Moment hierarchy for the spin-1/2 XYZ model in a field on a four-coordinated cubic net, J = (1, 1), η = 0.8, Δ = −0.3, h = 1

Spins 1/2 with Pauli matrices X, Y, Z sit on an infinite four-coordinated cubic net. Its 3D cell has twelve sites (A1 to A12), and A11(1,0,0) is A11 shifted by (1,0,0) cells. Each cell's 24 bonds form two symmetry classes:
class 1, J₁ = 1: A1–A3, A1–A4, A2–A6, A2–A7, A3–A4, A5–A8, A5–A9, A6–A7, A8–A9, A10–A11(1,0,0), A10–A12(1,0,0), A11–A12 (making triangles)
class 2, J₂ = 1: A1–A2, A1–A5, A2–A11, A3–A7(1,0,1), A3–A10, A4–A9(0,−1,1), A4–A12(0,−1,0), A5–A11, A6–A9(0,−1,0), A6–A12(0,−1,−1), A7–A8(−1,0,0), A8–A10(0,0,−1) (making squares)
H = Σ J (XᵢXⱼ + η YᵢYⱼ + Δ ZᵢZⱼ) − h Σ Zᵢ counts each bond once, with η = 0.8, Δ = −0.3 and h = 1. Bound the ground-state energy per site, e.

Bounds and proved ranges are rounded outwards (lower ends down, upper ends up). Gaps and percentages come from the printed numbers.

Let x₁, x₂ be the means of ⟨XX⟩ over each class, y₁, y₂ those of ⟨YY⟩ over each class, z₁, z₂ those of ⟨ZZ⟩ over each class and m that of ⟨Z⟩ over the sites. Then e = x₁ + x₂ + 0.8 y₁ + 0.8 y₂ − 0.3 z₁ − 0.3 z₂ − m. Let each bond take the field 0.25 |J| from each end. One bond splits into blocks with ZZ = −1 and 1, with levels −1.5, 2.1, −0.3 ± √0.29. Term by term, e ≥ −2 × 1.5 = −3.0000.

Any state bounds e from above. These repeat a unit along the given cell vectors, perhaps with commuting or disjoint gates on top, so that interval arithmetic can evaluate them on the infinite lattice.
optimized unit | repeated by | e ≤
24 unentangled spins | (1,1,0) (1,0,1) (0,1,1) | −1.7142
24 spins with 48 commuting gates exp(−iθSᶻSᶻ), one a bond, in local axes | (1,1,0) (1,0,1) (0,1,1) | −1.7256
one 15-site and one 9-site cluster | (1,1,0) (1,0,1) (0,1,1) | −1.7230
one 15-site and one 9-site cluster joined by three 4-site and three 3-site gates | (1,1,0) (1,0,1) (0,1,1) | −1.7332

The matrix ⟨P†Q⟩ over any list of operators is positive semidefinite in every state. A ground state averaged over symmetries keeps its energy, so entries can be equated under translations and 24 point operations, and many vanish or coincide by spin symmetries and time reversal. Optimizing over the remaining entries, or moments, is a semidefinite program, whose dual certificate is verified in interval arithmetic. The list is centred on A1, with 1 included, and reach is the sum of an operator's sites' distances from the centre, in bonds. For example, with A1, A3, A2, A4 as sites 0 to 3, the matrix's real part includes
P \ Q | X₀ | X₁ | X₂ | iZ₀Y₂ | iZ₀Y₃
X₀ | 1 | x₁ | x₂ | y₂ | y₁
X₁ | x₁ | 1 | ⟨X₁X₂⟩ | 0 | 0
X₂ | x₂ | ⟨X₁X₂⟩ | 1 | −z₂ | 0
iZ₀Y₂ | y₂ | 0 | −z₂ | 1 | ⟨Y₂Y₃⟩
iZ₀Y₃ | y₁ | 0 | 0 | ⟨Y₂Y₃⟩ | 1

rung | operators added (how many) | moments | e ≥ | relative gap to −1.7332 | seconds
1 | X, Y, Z to reach 1 (15); H's own bond strings to reach 1 (12) | 32 | −1.9445 | 12% | <0.1
2 | X, Y, Z to reach 2 (42); H's own bond strings to reach 2 (15) | 143 | −1.8548 | 7.0% | <0.1
3 | other Pauli strings on bonds to reach 2 (30) | 219 | −1.8208 | 5.1% | <0.1
4 | products of spins two steps apart to reach 2 (126) | 828 | −1.7943 | 3.5% | 0.4
5 | three-spin products to reach 2 (162) | 863 | −1.7888 | 3.2% | 0.6
6 | H's own bond strings to reach 4 (51); other Pauli strings on bonds to reach 4 (102); products of spins two steps apart to reach 3 (162) | 4108 | −1.7790 | 2.6% | 17
Three-spin products live on connected triples.

Starting from rung 5's −1.7888, each group of operators is either dropped or extended by one shell, and the extensions' gains were used to choose rung 6:
operators | e ≥ if dropped | next reach (how many) | moments | e ≥ if extended
X, Y, Z | −1.7890 | 3 (102) | 2899 | −1.7853
H's own bond strings | −1.7888 | 3 (45) | 1678 | −1.7839
other Pauli strings on bonds | −1.7889 | 3 (90) | 2083 | −1.7826
products of spins two steps apart | −1.7980 | 3 (162) | 1438 | −1.7831
three-spin products | −1.7943 | not run | – | –
Dropping products of spins two steps apart costs most, 0.0092 or 17% of that rung's gap. Of the extensions that were run, that of other Pauli strings on bonds gains most, 0.0062 or 11% of that rung's gap. Adding other Pauli strings on bonds gained 0.034 at first, but only 0.0001 of that is lost by dropping them now.

Rung 6 raises the −3.0000 found by hand to −1.7790, with a separate certificate that isn't printed. So −1.7790 ≤ e ≤ −1.7332, which is 0.0190 to 0.0648 below the unentangled state's −1.7142. Diagonalizing 12 sites with periods (1,0,0) (0,1,0) (0,0,1) gives an uncertified −1.6359, which the upper bound rules out for the infinite lattice. Minimizing and maximizing a mean under rung 5 and e ≤ −1.7332 bounds it too.
symmetry-averaged mean | rung 6, uncertified | best trial state | proved range
x₁ | −0.232 | −0.219 | −0.312 to −0.096
x₂ | −0.586 | −0.538 | −0.806 to −0.275
y₁ | −0.146 | −0.085 | not run
y₂ | −0.342 | −0.169 | not run
z₁ | 0.206 | 0.331 | not run
z₂ | 0.067 | 0.284 | not run
m | 0.488 | 0.587 | 0.284 to 0.760
XX on A1–A11 (2 steps) | 0.581 | not run | 0.233 to 0.805
XX on A1–A6 (2 steps) | 0.234 | not run | 0.018 to 0.395
XX on A1–A12 (3 steps) | −0.239 | not run | −0.386 to 0.020
XX on A1–A7(1,0,0) (3 steps) | −0.231 | not run | not run
XX on A1–A7(0,0,1) (4 steps) | 0.171 | not run | not run

At other values of h, rung 5 and a state with commuting gates, its repeating unit and angles chosen afresh for each row, give these bounds, beside some of the rung's uncertified means:
h | e ≥ | e ≤ | relative gap | m | XX on A1–A11
0.25 | −1.5521 | −1.4445 | 7.4% | 0.08 | 0.69
0.5 | −1.5919 | −1.4983 | 6.2% | 0.25 | 0.68
0.75 | −1.6754 | −1.5909 | 5.3% | 0.40 | 0.64
1.25 | −1.9288 | −1.9042 | 1.3% | 0.65 | 0.46
1.5 | −2.1216 | −2.1071 | 0.69% | 0.95 | 0.18
2 | −2.6105 | −2.6060 | 0.17% | 0.99 | 0.06